Be³⁺ in a quarter ball with a Robin wall: Temple and Lehmann bounds

In atomic units, H = −½∇² − 4/r acts in the 3D continuum region r < 3, 0 < φ < π/2, with ∂ψ/∂r = −½ψ at r = 3 and ψ = 0 on the flat part of the boundary. Enclose E, the lowest level with the angular factor sin²θ sin 2φ. Levels are counted within that sector.

Bounds, including intermediate ones, are rounded outwards (lower ones down, upper ones up). Gaps and percentages come from the printed numbers.

If E < ρ ≤ E₂, the second level, then (H − E)(H − ρ) ≥ 0. That gives Temple's E ≥ ⟨H⟩ − variance/(ρ − ⟨H⟩) whenever ⟨H⟩ < ρ. A polynomial with one node whose local energy Hψ/ψ is proved to exceed 0.55 shows that E₂ does too. Rounding down, take ρ = 0.5.

The angular factor is an eigenfunction of the angular Laplacian with eigenvalue −6. Put r = 3x and write the radial function as r² f(x). On 0 < x < 1,
  Hf = [−x f″ − 6f′ − 24f]/(18x).
The measure is x⁶ dx, and f needs f′(1) = −(7/2)f(1). The first three basis functions are
  f₁ = 9 − 7x,  Hf₁ = −(29/3)/x + 28/3
  f₂ = 11x − 9x²,  Hf₂ = −(11/3)/x − 23/3 + 12x
  f₃ = 13x² − 11x³,  Hf₃ = −91/9 − (8/3)x + (44/3)x²
i, j | ⟨fᵢ, fⱼ⟩ | ⟨fᵢ, Hfⱼ⟩ | ⟨Hfᵢ, Hfⱼ⟩
1, 1 | 319/252 | −1 | 143/135
1, 2 | 403/360 | −137/168 | 1783/1890
2, 2 | 499/495 | −271/420 | 836/945
1, 3 | 1 | −733/1080 | 164/189
2, 3 | 201/220 | −559/1080 | 1639/1890
3, 3 | 719/858 | −319/810 | 1111/1215

Alone, f₁ has ⟨H⟩ = −252/319 ≈ −0.790 and variance 0.2127. Subtracting 0.2127/1.29 ≈ 0.165 gives E ≥ −0.955.
The 2×2 secular equation 178101ε² − 6910ε − 153395 = 0 has roots −0.90885 and 0.94766 (rounded up), so E ≤ −0.90885. Lehmann's vector, which maximizes the Temple bound, is near
  f = 2f₁ − f₂ = 18 − 25x + 9x²,
  Hf = −(47/3)/x + 79/3 − 12x,
with ⟨H⟩ = −19173/22090 ≈ −0.86795 and variance 0.09254. Subtracting 0.09254/1.368 ≈ 0.06765 gives E ≥ −0.9356.
The 3×3 secular equation 1187865ε³ − 4678344ε² − 2434872ε + 2735161 = 0 has roots −0.92976, 0.57714 and 4.2911 (rounded up), so E ≤ −0.92976. Lehmann's vector is near
  f = 5f₁ − 4f₂ + f₃ = 45 − 79x + 49x² − 11x³,
  Hf = −(101/3)/x + 605/9 − (152/3)x + (44/3)x²,
with ⟨H⟩ ≈ −0.88014 and variance 0.07634. Subtracting 0.07634/1.380 ≈ 0.05532 gives E ≥ −0.9355.

More polynomials close the gap, which is given relative to Δ = E₂ − E ≈ 1.49:
functions | Ritz upper | Temple with Ritz's vector | Lehmann lower | gap/Δ | seconds
1 | −0.78 | −0.96 | −0.96 | 0.12 | 0.001
2 | −0.908 | −0.975 | −0.936 | 0.019 | 0.002
3 | −0.9297 | −0.9440 | −0.9354 | 0.0038 | 0.002
4 | −0.9319 | −0.9334 | −0.9332 | 8.7e-4 | 0.003
6 | −0.9320351 | −0.9320386 | −0.9320380 | 1.9e-6 | 0.007
8 | −0.9320352604 | −0.9320352624 | −0.9320352619 | 1.0e-9 | 0.008

At ρ = 0.5, raising the lower bound from −0.9354 to −0.9320352619 closes 59% of the 3-function gap.

The sector's lowest level of H + gr² is concave in g, with slope ⟨r²⟩. Local-energy bounds put it above −0.9271982 at g = 0.001, above −0.9368788 at g = −0.001 and below −0.9320352 at g = 0. The two chords give 4.8370 ≤ ⟨r²⟩ ≤ 4.8436.